Quenched free energy of a disordered copolymer at an interface

A directed polymer runs through four layers, and at each step stays, with weight x, or moves to an adjacent one. The new monomer gains the weight u in the first two layers or v in the last two. Steps are independently of type A with v = 3 or B with v = 4, equally likely, and x = 3 and u = 1 throughout. Bound γ = lim ⟨ln Z⟩/N = −βf per step.

Bounds are rounded outwards (lower ones down, upper ones up), as are the least and greatest ratios below. Gaps come from the printed numbers.

The state is the layer. From the old state (row) to the new (column), the transfer matrices are A = [3 1 0 0; 1 3 3 0; 0 1 9 3; 0 0 3 9] and B = [3 1 0 0; 1 3 4 0; 0 1 12 4; 0 0 4 12].

By Jensen, averaging Z itself bounds γ from above: (1/2)A + (1/2)B = [6 2 0 0; 2 6 7 0; 0 2 21 7; 0 0 7 21]/2 has the characteristic polynomial 4λ⁴ − 108λ³ + 914λ² − 2835λ + 2695 and top eigenvalue 14.1616, so γ ≤ 2.6506. Multiplying each type's matrix by some c > 0 only adds ⟨ln c⟩ to γ, but can improve this annealed bound (Morita). Annealing shifts the types' frequencies to 0.430 and 0.570, and c = (4, 3) counters that. It gives [21 7 0 0; 7 21 24 0; 0 7 72 24; 0 0 24 72]/2, with eigenvalue 48.5692, and subtracting (1/2) ln 4 + (1/2) ln 3 leaves γ ≤ 2.6406. Such weights on runs of 2, 3 and 4 steps give 2.6405343, 2.6405343 and 2.6405343. From below, ln Z is convex in the entries' logarithms, so each entry may be replaced by its geometric mean: [3 1 0 0; 1 3 3.46410 0; 0 1 10.3923 3.46410; 0 0 3.46410 10.3923] has eigenvalue 14.0185, and γ ≥ 2.6403.

End the product of matrices with the column e = (1, 1, 4, 4), which doesn't change γ. A step M after the k steps W multiplies Z by a weighted mean of the ratios of WMe's components to We's, whatever came earlier. So the mean logarithms of the least and greatest ratio bound γ.
k = 0: Ae = (4, 16, 49, 48): 4 to 16; Be = (4, 20, 65, 64): 4 to 20. So ln 4 ≤ γ ≤ (1/2) ln 16 + (1/2) ln 20, or 1.386 ≤ γ ≤ 2.885.
k = 1: AAe = (28, 199, 601, 579): 7 to 199/16; ABe = (32, 259, 797, 771): 8 to 797/49; BAe = (28, 248, 796, 772): 7 to 62/5; BBe = (32, 324, 1056, 1028): 8 to 1056/65. So (1/2) ln 7 + (1/2) ln 8 ≤ γ ≤ (1/4) ln(199/16) + (1/4) ln(797/49) + (1/4) ln(62/5) + (1/4) ln(1056/65), or 2.012 ≤ γ ≤ 2.654.
k = 2: AAAe = (283, 2428, 7345, 7014): 283/28 to 12.222; AABe = (355, 3200, 9745, 9330): 355/28 to 16.215; ABAe = (332, 3160, 9728, 9336): 83/8 to 12.206; ABBe = (420, 4172, 12912, 12420): 105/8 to 16.201; BAAe = (283, 3029, 9727, 9352): 283/28 to 12.220; BABe = (355, 3997, 12907, 12440): 355/28 to 16.215; BBAe = (332, 3956, 12888, 12448): 83/8 to 989/81; BBBe = (420, 5228, 17108, 16560): 105/8 to 16.201. The unrounded ratios give 2.441 ≤ γ ≤ 2.645.
k = 3: AAAAe = (3277, 29602, 89575, 85161): 11.579 to 12.196; AAABe = (4265, 39190, 118895, 113205): 15.070 to 16.188; AABAe = (4156, 38996, 118720, 113208): 11.707 to 12.187; AABBe = (5432, 51672, 157640, 150516): 15.301 to 16.177; ABAAe = (3878, 38551, 118628, 113349): 11.680 to 12.200; ABABe = (5062, 51067, 157480, 150681): 15.246 to 16.189; ABBAe = (4952, 50864, 157292, 150696): 11.790 to 12.192; ABBBe = (6488, 67428, 208880, 200364): 15.447 to 16.178; BAAAe = (3277, 36947, 118624, 113548): 11.579 to 12.198; BAABe = (4265, 48935, 157460, 150940): 15.070 to 16.188; BABAe = (4156, 48724, 157240, 150944): 11.707 to 12.191; BABBe = (5432, 64584, 208796, 200688): 15.301 to 16.177; BBAAe = (3878, 48278, 157161, 151132): 11.680 to 12.204; BBABe = (5062, 63974, 208641, 200908): 15.246 to 16.189; BBBAe = (4952, 63752, 208404, 200928): 11.790 to 12.195; BBBBe = (6488, 84536, 276764, 267152): 15.447 to 16.178. The unrounded ratios give 2.592 ≤ γ ≤ 2.643.

Gaps are relative to the plain annealed bound's excess over the last row's midpoint, 0.0101.
k | sequences | γ ≥ | γ ≤ | gap | time
3 | 16 | 2.592 | 2.643 | 505% | <0.01 s
4 | 32 | 2.630 | 2.642 | 119% | <0.01 s
5 | 64 | 2.6390 | 2.6414 | 24% | <0.01 s
6 | 128 | 2.64024 | 2.64115 | 9.0% | <0.01 s
7 | 256 | 2.64040 | 2.64102 | 6.1% | <0.01 s
8 | 512 | 2.64046 | 2.64086 | 4.0% | <0.01 s
10 | 2,048 | 2.64051 | 2.64064 | 1.3% | 0.02 s
12 | 8,192 | 2.640529 | 2.640564 | 0.35% | 0.06 s
14 | 32,768 | 2.6405328 | 2.6405423 | 0.094% | 0.2 s
16 | 131,072 | 2.6405338 | 2.6405365 | 0.027% | 0.9 s
18 | 524,288 | 2.64053413 | 2.64053485 | 0.0071% | 4 s

The periodic chain AB = [10 6 4 0; 6 13 48 12; 1 12 124 72; 0 3 72 120] grows at 2.6405 per step, below γ. Long pure stretches, with eigenvalues 12.1701 and 16.1558, give 2.6406, above γ.